The low levels of an electron and 5 charges in a centred tetrahedron

Nucleus 1 (charge 6) is at the origin; nuclei 2–5 (charge 0.25) are 3 from the origin along (1,1,1), (1,−1,−1), (−1,1,−1) and (−1,−1,1). They are held fixed. An electron in ℝ³, at distances r₁, …, r₅ from them, has H = −½Δ − 6/r₁ − 0.25/r₂ − 0.25/r₃ − 0.25/r₄ − 0.25/r₅ in atomic units. Which levels lie below −2, and in what order?

Bounds are rounded outwards (lower ones down, upper ones up). Gaps come from the printed bounds.

The point group Td makes the sites within {2–5} equivalent. Its 5 symmetry sectors are named here by a function that belongs to each, about the centroid, (s) being the invariant one; (x²−y²) is 2-fold, and (x,y,z) and (z(x²−y²)) are 3-fold. The second level of (s) is called 2(s). One s orbital on each of the 5 sites spans 2×(s) and (x,y,z), and the 15 p orbitals span (s), 3×(x,y,z), (x²−y²) and (z(x²−y²)).

Charge 6 alone has shells at −18, −9/2 and −2, and the others add −0.333 at its site. First-order perturbation theory within each shell is uncertified, and its states, described in brackets, needn't resemble the true ones. Matched to each sector's levels by rank, it puts 1(s) (1s) near −18.33, 1(x,y,z) (2p) near −4.833, 2(s) (2s) near −4.833, 2(x,y,z) (mostly 3d) near −2.351, 3(s) (3s) near −2.327, 1(x²−y²) (3d) near −2.325 and 3(x,y,z) (mostly 3p) near −2.314.

By Birman–Schwinger, the levels below −(2)²/2 are as many as the eigenvalues above 2 of Σ ZᵢPᵢₙ/n, where Zᵢ is site i's charge and Pᵢₙ projects on its shell n of Sturmians (hydrogen orbitals with exponent 2) in the inner product of −½Δ + 2. Past shell N, replacing 1/n by 0 can only lower that count, and by 1/(N+1) only raise it. The larger count is finite once 7/(N+1) < 2, from N = 3 on. Interval arithmetic gives these numbers of levels in each sector, and of states in all:
N | (s) | (x,y,z) | (x²−y²) | others | states | time
2 | ≥2 | ≥1 | ≥0 | ≥0 | ≥5 | 9 ms
3 | 3 | 3 | 1 | 0 | 14 | 20 ms
So exactly 14 states, not counting spin, lie below −2.

Moving the exponent from 2 until a count changes encloses each level E.
level | N=4 (0.1 s) | N=8 (0.2 s) | N=16 (3.8 s) | functions | last gap/(−E)
1(s) | [−19.3, −17.9] | [−18.68, −18.00] | [−18.42, −18.21] | 422 | 1%
2(s) | [−5.14, −4.56] | [−4.95, −4.77] | [−4.871, −4.797] | 422 | 2%
3(s) | [−2.50, −2.15] | [−2.387, −2.305] | [−2.352, −2.314] | 422 | 2%
1(x,y,z) | [−5.13, −4.52] | [−4.9, −4.7] | [−4.841, −4.815] | 1036 | 0.5%
2(x,y,z) | [−2.50, −2.16] | [−2.384, −2.306] | [−2.358, −2.346] | 1036 | 0.5%
3(x,y,z) | [−2.45, −2.10] | [−2.340, −2.257] | [−2.320, −2.303] | 1036 | 0.7%
1(x²−y²) | [−2.45, −2.10] | [−2.338, −2.280] | [−2.3259, −2.3222] | 618 | 0.2%
Of 15 pairs of levels in different sectors, these columns order 9, 9 and 11. N = 16 proves 1(s) < (2(s), 1(x,y,z), overlapping) < (2(x,y,z), 3(s), 1(x²−y²), 3(x,y,z), not fully ordered).

The counts are also what Lehmann's method needs. If (H−λ)(H+2) is negative on the span of m independent trial functions of a sector, the top m of its counted levels lie above λ. With Ritz's upper bounds, even-tempered s, p, d and f Gaussians of that symmetry give
1(s) in [−18.33394, −18.33330], 2(s) in [−4.83400, −4.83330] and 3(s) in [−2.3343, −2.3300] (104 functions, 7.4 s);
1(x,y,z) in [−4.83370, −4.83328], 2(x,y,z) in [−2.3561, −2.3534] and 3(x,y,z) in [−2.3174, −2.3145] (135 functions, 24 s);
1(x²−y²) in [−2.3279, −2.3249] (50 functions, 12 s).
Taking the better of each pair of bounds, 1(s) < (2(s), 1(x,y,z), overlapping) < 2(x,y,z) < 3(s) < 1(x²−y²) < 3(x,y,z).

Among the pairs of levels in different sectors that the first-order estimate orders, these bounds confirm 14 and reverse none.

With all lengths times 0.5, N = 16 gives 1(s) in [−18.697, −18.620], 2(s) in [−5.176, −5.137], 1(x,y,z) in [−5.1646, −5.1595], 2(x,y,z) in [−2.6124, −2.6110], 3(s) in [−2.486, −2.458], 1(x²−y²) in [−2.54373, −2.54331] and 3(x,y,z) in [−2.4871, −2.4816]. So on the way 3(s) crosses 1(x²−y²).